Delsarte–Yudin bounds for 16 particles on a circle with the soft-core repulsion 1/(1 + r⁶)

N = 16 classical particles lie on the unit circle in ℝ², and r is the chord between two. The energy E sums 1/(1 + r⁶) over all 120 pairs, and E₀ is its minimum. Particles may coincide.

Bounds, including those on the energy's second difference in N, are rounded outwards (lower ones down, upper ones up). Gaps and the slack on the trial come from the printed bounds.

Write 1/(1 + r⁶) as f(t), with t = x·y = 1 − r²/2. For a pair at the angle θ put P_k(t) = cos kθ. By the addition theorem, each structure factor S_k = 1 + (1/8) Σ_pairs P_k(t) is a sum of squares. For h = Σ c_k P_k,
E = 128 c₀ − 8 h(1) + Σ_pairs (f − h) + 8 Σ_(k≥1) c_k S_k,
so E₀ ≥ 128 c₀ − 8 h(1) if h ≤ f and c₁, c₂, … ≥ 0. Numerically f = 0.360 + 0.521 P₁ + 0.209 P₂ + 0.00461 P₃ − 0.0585 P₄ − 0.0426 P₅ − 0.0113 P₆ + … The negative P₄ term rules out h = f.

Linear programs find h, and interval arithmetic proves h ≤ f. The dual optimum (uncertified) gives a particle w partners at each contact point t, and its first negative S_k shows the least degree worth trying next.
degree | t (w) with w ≥ 0.01 | f(t) | lower bound | next S_k ≤ −0.002 (k ≤ 30) | seconds
1 | −0.067 (15) | 0.093 | 11.2 | S₂ = −14 | 0.04
2 | −1 (4.8), 0.251 (8.5), 1 (1.7) | 0.015, 0.229, 1 | 29.52 | S₃ = −8.0 | 0.02
3 | −0.931 (4.8), 0.08 (7.4), 1 (2.8) | 0.017, 0.138, 1 | 31.5118 | S₆ = −5.7 | 0.04
6 | −1 (3.3), −0.738 (1.5), 0.067 (7.4), 1 (2.9) | 0.015, 0.023, 0.133, 1 | 31.5626 | S₇ = −3.4 | 0.05
8 | −0.992 (4), −0.347 (0.66), 0.036 (7.4), 1 (3) | 0.016, 0.049, 0.122, 1 | 31.59876 | S₁₀ = −1.2 | 0.06
11 | −0.998 (4), −0.765 (0.06), −0.196 (0.52), 0.018 (7.5), 1 (3) | 0.015, 0.022, 0.068, 0.117, 1 | 31.60293 | S₁₄ = −0.47 | 0.08
15 | −0.999 (4), −0.885 (0.02), −0.569 (0.01), −0.129 (0.29), 0.006 (7.7), 1 (3) | 0.015, 0.018, 0.031, 0.08, 0.113, 1 | 31.60338 | S₁₈ = −0.14 | 0.09
20 | −1 (4), 0 (8), 1 (3) | 0.015, 0.111, 1 | 31.60340 | – | 0.1

The best of 300 descents puts the particles on 4 sites, to within r = 0.02: 4 sites holding 4. Pairs of sites lie at t = −1 (×2), 0 (×4). Its S_k start 0, 0, 0, 16, 0, 0. Its verified energy gives 31.60340 ≤ E₀ ≤ 31.60342. Random positions average 43.21, so the correlation energy (the amount that the upper bound saves) is 11.61. Relative to the correlation energy, the gap is 176% at degree 1, 18% at 2, 0.79% at 3, 0.35% at 6, 0.040% at 8, 0.0042% at 11, 0.00034% at 15 and 0.00017% at 20.

A short certificate is exactly
h = 0.309394 + 0.44615 P₁ + 0.19456 P₂ + 0.04405 P₃ + 0.00295 P₆ + 0.00155 P₇ + 0.00078 P₁₀ + 0.00056 P₁₁,
with h ≤ f proved on 26 subintervals. It has h(1) = 0.999994 against f(1) = 1, so E₀ ≥ 31.60248. Its slack on the trial is 0.00094. From unrounded values, the S_k supply under 0.1% of that. The table shares out the rest, assigning the trial's pairs to the nearest local minimum of f − h.
t | P₁, P₂, P₃, P₆, P₇, P₁₀, P₁₁ | f | h | pairs | share of slack
−0.997 | −0.997, 0.988, −0.973, 0.894, −0.856, 0.715, −0.658 | 0.015453 | 0.015444 | 32 | 36.2%
−0.766 | −0.766, 0.174, 0.5, −0.5, −0.174, 0.766, −0.173 | 0.022192 | 0.022191 | 0 | 0%
−0.195 | −0.195, −0.924, 0.555, −0.383, 0.981, 0.382, 0.832 | 0.068250 | 0.068247 | 0 | 0%
0.018 | 0.018, −0.999, −0.054, −0.994, −0.126, −0.984, −0.197 | 0.116608 | 0.116608 | 64 | 48.5%
1 | 1, 1, 1, 1, 1, 1, 1 | 1.000000 | 0.999994 | 24 | 15.3%

The same h gives E₀ ≥ 0.154697N² − 0.499997N for every N.
N | lower | trial's sites × occupancy | upper
14 | 23.320 | 2×4 + 2×3 | 23.718
15 | 27.306 | 3×4 + 1×3 | 27.604
16 | 31.60248 | 4×4 | 31.60342
17 | 36.207 | 1×5 + 3×4 | 36.516
18 | 41.121 | 2×5 + 2×4 | 41.520
With the best bounds for 16, this puts E₀(17) − 2E₀(16) + E₀(15) between 0.30 and 0.92.

Must particles come close? If all pairs have r ≥ r₀, h ≤ f is only needed there, and degree 30 gives E ≥ 31.61300 for r₀ = 0.02. That exceeds the upper bound, so every ground state has a pair with r < 0.02.